Ground state of 6 logarithmic charges on the interval (0, 1) beside 2 fixed charges

6 classical unit charges move on the interval (0, 1), with the pair energy −ln|x − x′|. Each also has the energy U(x) = −(3/2) ln|x| − 2 ln|x − 1|, from a charge 3/2 fixed at 0 and a charge 2 fixed at 1. Find the lowest energy E₀, and how close small clusters come to it from below.

Bounds are rounded outwards (lower ones down, upper ones up). Gaps come from the printed bounds.

With the order fixed, every term is convex, so the energy lies above its tangent plane and a stationary point is that sector's minimum. Following Stieltjes, let y = Π(x − x_i). The force on x_i from the other mobile charges is y″/(2y′), and must equal U′ = −(3/2)/x − 2/(x − 1). So (x² − x)y″ + (7x − 3)y′ vanishes at all 6 zeros of y, and is a multiple of y. The leading power fixes the factor as 72.

The operator acts as x ↦ 7x − 3, x² ↦ 16x² − 8x, x³ ↦ 27x³ − 15x², x⁴ ↦ 40x⁴ − 24x³, x⁵ ↦ 55x⁵ − 35x⁴, x⁶ ↦ 72x⁶ − 48x⁵. Matching powers from the top, each coefficient is the one before times −48/17, −35/32, −8/15, −15/56, −8/65, −1/24, so y is proportional to the shifted Jacobi polynomial 442x⁶ − 1248x⁵ + 1365x⁴ − 728x³ + 195x² − 24x + 1, with zeros at 0.082, 0.21, 0.373, 0.553, 0.728, 0.877.

The energy needs only symmetric functions. The discriminant Π(x_i − x_j)² is 2⁻³·3¹¹·13⁻⁶·17⁻¹⁰, while |y(0)| = 2⁻¹·13⁻¹·17⁻¹ and |y(1)| = 2⁻¹·3·13⁻¹·17⁻¹. So
E₀ = 5 ln 2 − 7.5 ln 3 + 6.5 ln 13 + 8.5 ln 17,
which lies between 35.980627 and 35.980628.

Cluster bounds, for comparison. Averaging over all subsets of m charges, E is 30/(m(m − 1)) times the mean energy of a subset in the weaker field tU, with t = (m − 1)/5. The same equation gives a subset's minimum. The last column is the gap per pair, relative to the unit coupling.
m | t | polynomial | best positions | minimum | factor | lower bound | gap
2 | 1/5 | 17x² − 16x + 2 | 0.148, 0.793 | 1.77533 | 15 | 26.629 | 62%
3 | 2/5 | 493x³ − 696x² + 264x − 22 | 0.116, 0.462, 0.834 | 6.27735 | 5 | 31.386 | 31%
4 | 3/5 | 16031x⁴ − 30176x³ + 18696x² − 4256x + 266 | 0.099, 0.324, 0.605, 0.855 | 13.45706 | 5/2 | 33.642 | 16%
5 | 4/5 | 182903x⁵ − 430360x⁴ + 368880x³ − 139920x² + 22440x − 1122 | 0.089, 0.253, 0.463, 0.681, 0.868 | 23.35037 | 3/2 | 35.025 | 6.4%